Lowest level of a quantum-well structure with 200 meV barriers

In this cross-section the outer rectangles reach to infinity. The inner columns are 4, 8 and 8 nm wide, and the inner rows, from the top, 5 and 5 nm high.

  1    2    3    4    5
 [6]  [7]   8   [9] [10]
 11  [12] [13] [14]  15
 16  [17]  18   19   20

Brackets mark the well material, with V = 0 and effective mass m = 0.2. Elsewhere V = 200 meV and m = 0.22. Bound the lowest level E of −∇·c∇ + V in the plane, where c = (38.1/m) meV·nm², and its binding energy below the continuum of the quantum wells. Where is the coarse lower bound's slack?

Bounds, including those on the binding energy, are rounded outwards (lower ones down, upper ones up). Gaps and binding energies come from the printed bounds.

In meV and nm, c = 190.5 in the well and 173.2 outside. Motion along any one column or row costs at least that line's one-dimensional lowest level ε.

line | well widths | ε ≥
column 1, 6, 11, 16 | 5 nm | 37.2
column 2, 7, 12, 17 | unbounded | 0
column 3, 8, 13, 18 | 5 nm | 37.2
column 4, 9, 14, 19 | 10 nm | 12.9
column 5, 10, 15, 20 | 5 nm | 37.2
row 1, 2, 3, 4, 5 | no well | 200
row 6, 7, 8, 9, 10 | unbounded and unbounded | 0
row 11, 12, 13, 14, 15 | 20 nm | 3.8
row 16, 17, 18, 19, 20 | 4 nm | 50.1

The outermost lines put the continuum's edge between 37.261 and 37.262. With ε as the potential along the other axis, and the smaller c throughout, the adiabatic bound is E ≥ 21.0 by columns and 12.3 by rows. Hard walls around an 8×10 nm rectangle give E ≤ 190.5×41π²/1600 ≤ 48.2, too high to show binding.

Hersch's method gives each shared border its own number p, and adds p∫ψ² over that border to the energy on one side and −p∫ψ² on the other, which changes nothing in total. Each rectangle then separates into intervals with these Robin coefficients at their ends (c∂ψ/∂n + pψ = 0), and E is at least the lowest rectangle's level. The table gives each interval's two coefficients and its ground state, with rounded constants and coordinates measured within the rectangle, and adds up the exact levels, each rounded down.

rectangle | x ends: ground state | y ends: ground state | level ≥
1 | (open, −15): exp(0.0866x) | (−170, open): exp(−0.982y) | 200 − 1.3 − 166.9 = 31.8
2 | (15, 165): sin(0.361(4−x) + 0.36) | (−185, open): exp(−1.07y) | 200 + 22.5 − 197.7 = 24.8
3 | (−165, −165): cosh(0.954x − 3.8) | (−55, open): exp(−0.318y) | 200 − 157.6 − 17.5 = 24.9
4 | (165, 25): sin(0.235x + 0.24) | (−175, open): exp(−1.01y) | 200 + 9.5 − 176.9 = 32.6
5 | (−25, open): exp(−0.144x) | (−170, open): exp(−0.982y) | 200 − 3.7 − 166.9 = 29.4
6 | (open, −30): exp(0.157x) | (85, 170): sin(0.399(5−y) + 0.42) | −4.8 + 30.2 = 25.4
7 | (30, 125): sin(0.367(4−x) + 0.51) | (−35, 185): sinh(0.0956(5−y) + 0.099) | 25.6 − 1.8 = 23.8
8 | (−125, −125): cosh(0.726x − 2.9) | (−120, 55): cosh(0.693(5−y) + 0.49) | 200 − 91.4 − 83.3 = 25.3
9 | (125, 40): sin(0.242x + 0.35) | (0, 175): cos(0.259y) | 11.1 + 12.7 = 23.8
10 | (−40, open): exp(−0.210x) | (115, 170): sin(0.419(5−y) + 0.44) | −8.4 + 33.4 = 25.0
11 | (open, −150): exp(0.866x) | (5, −85): cosh(0.497y + 0.058) | 200 − 130.0 − 42.8 = 27.2
12 | (150, −10): sin(0.263x + 0.32) | (35, 35): cos(0.252y − 0.63) | 13.1 + 12.0 = 25.1
13 | (10, −40): cosh(0.218x + 0.25) | (165, 120): sin(0.420y + 0.45) | −9.1 + 33.6 = 24.5
14 | (40, 130): sin(0.243(8−x) + 0.34) | (175, 0): cos(0.259(5−y)) | 11.2 + 12.7 = 23.9
15 | (−130, open): exp(−0.751x) | (50, −115): cosh(0.665y + 0.47) | 200 − 97.6 − 76.6 = 25.8
16 | (open, −170): exp(0.982x) | (open, −5): exp(0.0289y) | 200 − 166.9 − 0.2 = 32.9
17 | (170, 40): sin(0.406x + 0.43) | (open, −35): exp(0.184y) | 31.3 − 6.5 = 24.8
18 | (−40, −35): cosh(0.273(8−x) − 0.95) | (open, −165): exp(0.953y) | 200 − 13.0 − 157.3 = 29.7
19 | (35, 165): sin(0.249(8−x) + 0.26) | (open, −175): exp(1.01y) | 200 + 10.7 − 176.9 = 33.8
20 | (−165, open): exp(−0.953x) | (open, −50): exp(0.289y) | 200 − 157.3 − 14.5 = 28.2

Hence E ≥ 23.8, set by rectangles 7 and 9. Subdividing tightens this. Each row below uses the optimal p on its grid for the lower bound, and Rayleigh–Ritz with piecewise biquadratic functions for the upper one. Those end in exponential tails.

parts per inner side | per open side | numbers p | lower | upper | gap/binding | time
1 | 1 | 31 | 24.28 | 27.75 | 30% | 8 ms
2 | 2 | 142 | 25.02 | 25.75 | 6.2% | 30 ms
4 | 4 | 604 | 25.36 | 25.57 | 1.8% | 70 ms
8 | 8 | 2488 | 25.487 | 25.537 | 0.43% | 0.4 s
16 | 17 | 10676 | 25.522 | 25.535 | 0.11% | 3.7 s

It binds by 11.726 to 11.740 meV (the table divides by the first), where the adiabatic bound allows 16.3 and the certificate 13.5.

With undivided rectangles, the best p makes all 20 levels equal, and their Lagrange multipliers act as probabilities. On the best trial state the 20 inequalities have a total slack of 25.535 − 24.28 ≈ 1.3. The shares, uncertified, are:

rectangle | multiplier | trial probability | slack
14 | 39.5% | 41.6% | 27.0%
9 | 39.4% | 41.5% | 26.4%
13 | 9.1% | 7.0% | 8.1%
10 | 8.4% | 6.5% | 7.5%
8 | 0.6% | 0.8% | 14.2%
15 | 0.6% | 0.7% | 14.0%
19, 4 (each) | 0.5% | 0.5% | 0.1%
12 | 0.6% | 0.3% | 0.4%
18 | 0.2% | 0.2% | 0.6%
7 | 0.2% | 0.1% | 0.5%
the other nine together | 0.6% | 0.3% | 1.1%
sum as rounded | 100.2% | 100.0% | 100.0%